Keeping one direction of a positive remainder for a sech-type well in three-dimensional hyperbolic space

(a) A particle in three-dimensional hyperbolic space of curvature −1 has H = −∇² + V with V = −10 sech⁴r − 4 sech⁶r (ħ²/2m = 1), where r is the distance from a fixed point. E₀ is its lowest energy. Compare V with a solvable potential, then improve that bound by the Cauchy–Schwarz inequality.
(b) As in (a), with V = −16 sech⁴r − 4 sech⁶r.

Bounds are rounded outwards (lower ones down, upper ones up). Percentages come from the rounded numbers as printed.

(a) The ground state has no node, so work among radial states. Here ∇²ψ = ψ″ + 2ψ′ coth r, with weight sinh²r. Put y = sech²r ∈ (0, 1], so that y′ = −2y tanh r, tanh²r = 1 − y and V = −10y² − 4y³.

With the Pöschl–Teller potential V₀ = −63y/4, H₀ has levels eₙ = 1 − (5/2 − 2n)² for n < 5/4, and a continuum from 1. It has φ = (sech r)^(7/2) at energy e₀ = −21/4 and a gap Δ = 6 above it. The remainder P = V − V₀ is nonnegative,
  V − V₀ = 63y/4 − 10y² − 4y³ = y(1 − y)(14 + 4y) + 7y/4 ≥ 0
and dropping it gives E₀ ≥ −21/4.

Keep instead P ≥ |Pφ⟩⟨Pφ|/⟨P⟩ and H₀ ≥ e₀ + Δ(1 − |φ⟩⟨φ|). Their sum exceeds e₀ by at least the lower eigenvalue δ of a 2 × 2 matrix on the span of φ and Pφ, with trace Δ + ⟨P²⟩/⟨P⟩ and determinant Δ⟨P⟩. Averaging over the normalized φ², ⟨yⁿ⁺¹⟩/⟨yⁿ⟩ = (2n + 5)/(2(n + 4)), so ⟨y⟩ = 5/8, ⟨y²⟩ = 7/16, ⟨y³⟩ = 21/64, ⟨y⁴⟩ = 33/128, ⟨y⁵⟩ = 429/2048 and ⟨y⁶⟩ = 715/4096. Then
  ⟨P⟩ = ⟨63y/4 − 10y² − 4y³⟩ = 315/32 − 35/8 − 21/16 = 133/32
  ⟨P²⟩ = ⟨3969y²/16 − 315y³ − 26y⁴ + 80y⁵ + 16y⁶⟩ = 27783/256 − 6615/64 − 429/64 + 2145/128 + 715/256 = 1153/64
  trace = 6 + (1153/64)/(133/32) = 2749/266 and determinant = 399/16
so E₀ ≥ −21/4 + δ = −21/4 + 2749/532 − √((2749/532)² − 399/16) > −1.411. From above, φ itself gives E₀ ≤ −21/4 + 133/32 = −35/32 < −1.093.

Take ψ = (1 + 2y)φ with φ = (sech r)^(5/2), so that ψ′/φ = (−5/2 − 9y) tanh r. Averaging over the normalized φ², ⟨yⁿ⁺¹⟩/⟨yⁿ⟩ = (2n + 3)/(2(n + 3)), so ⟨y⟩ = 1/2, ⟨y²⟩ = 5/16, ⟨y³⟩ = 7/32, ⟨y⁴⟩ = 21/128 and ⟨y⁵⟩ = 33/256. Then
  norm = ⟨1 + 4y + 4y²⟩ = 1 + 2 + 5/4 = 17/4
  kinetic = ⟨25/4 + 155y/4 + 36y² − 81y³⟩ = 25/4 + 155/8 + 45/4 − 567/32 = 613/32
  potential = ⟨−10y² − 44y³ − 56y⁴ − 16y⁵⟩ = −25/8 − 77/8 − 147/16 − 33/16 = −24
and E₀ ≤ (613/32 − 24)/(17/4) = −155/136 < −1.139.

So −1.411 ≤ E₀ ≤ −1.139, a gap of 13% of the binding energy (2.15 below the continuum at 1). Numerically (uncertified) E₀ ≈ −1.1527. On the same scale the lower bounds −5.250 and −1.411 miss it by 191% and 12%, and the upper bounds −1.093 and −1.139 by 2.8% and 0.64%. The projection recovers 94% of what dropping P lost.

(b) Put y = sech²r ∈ (0, 1], so that y′ = −2y tanh r, tanh²r = 1 − y and V = −16y² − 4y³.

With the Pöschl–Teller potential V₀ = −99y/4, H₀ has levels eₙ = 1 − (7/2 − 2n)² for n < 7/4, and a continuum from 1. It has φ = (sech r)^(9/2) at energy e₀ = −45/4 and a gap Δ = 10 above it. The remainder P = V − V₀ is nonnegative,
  V − V₀ = 99y/4 − 16y² − 4y³ = y(1 − y)(20 + 4y) + 19y/4 ≥ 0
and dropping it gives E₀ ≥ −45/4.

Averaging over the normalized φ², ⟨yⁿ⁺¹⟩/⟨yⁿ⟩ = (2n + 7)/(2(n + 5)), so ⟨y⟩ = 7/10, ⟨y²⟩ = 21/40, ⟨y³⟩ = 33/80, ⟨y⁴⟩ = 429/1280, ⟨y⁵⟩ = 143/512 and ⟨y⁶⟩ = 2431/10240. Then
  ⟨P⟩ = ⟨99y/4 − 16y² − 4y³⟩ = 693/40 − 42/5 − 33/20 = 291/40
  ⟨P²⟩ = ⟨9801y²/16 − 792y³ + 58y⁴ + 128y⁵ + 16y⁶⟩ = 205821/640 − 3267/10 + 12441/640 + 143/4 + 2431/640 = 6897/128
  trace = 10 + (6897/128)/(291/40) = 27015/1552 and determinant = 291/4
so E₀ ≥ −45/4 + δ = −45/4 + 27015/3104 − √((27015/3104)² − 291/4) > −4.278. From above, φ itself gives E₀ ≤ −45/4 + 291/40 = −159/40 = −3.975.

Take ψ = (1 + 2y)φ with φ = (sech r)^(7/2), so that ψ′/φ = (−7/2 − 11y) tanh r. Averaging over the normalized φ², ⟨yⁿ⁺¹⟩/⟨yⁿ⟩ = (2n + 5)/(2(n + 4)), so ⟨y⟩ = 5/8, ⟨y²⟩ = 7/16, ⟨y³⟩ = 21/64, ⟨y⁴⟩ = 33/128 and ⟨y⁵⟩ = 429/2048. Then
  norm = ⟨1 + 4y + 4y²⟩ = 1 + 5/2 + 7/4 = 21/4
  kinetic = ⟨49/4 + 259y/4 + 44y² − 121y³⟩ = 49/4 + 1295/32 + 77/4 − 2541/64 = 2065/64
  potential = ⟨−16y² − 68y³ − 80y⁴ − 16y⁵⟩ = −7 − 357/16 − 165/8 − 429/128 = −6821/128
and E₀ ≤ (2065/64 − 6821/128)/(21/4) = −897/224 < −4.004.

So −4.278 ≤ E₀ ≤ −4.004, a gap of 5.5% of the binding energy (5.02 below the continuum at 1). Numerically (uncertified) E₀ ≈ −4.0205. On the same scale the lower bounds −11.250 and −4.278 miss it by 144% and 5.1%, and the upper bounds −3.975 and −4.004 by 0.91% and 0.33%. The projection recovers 96% of what dropping P lost.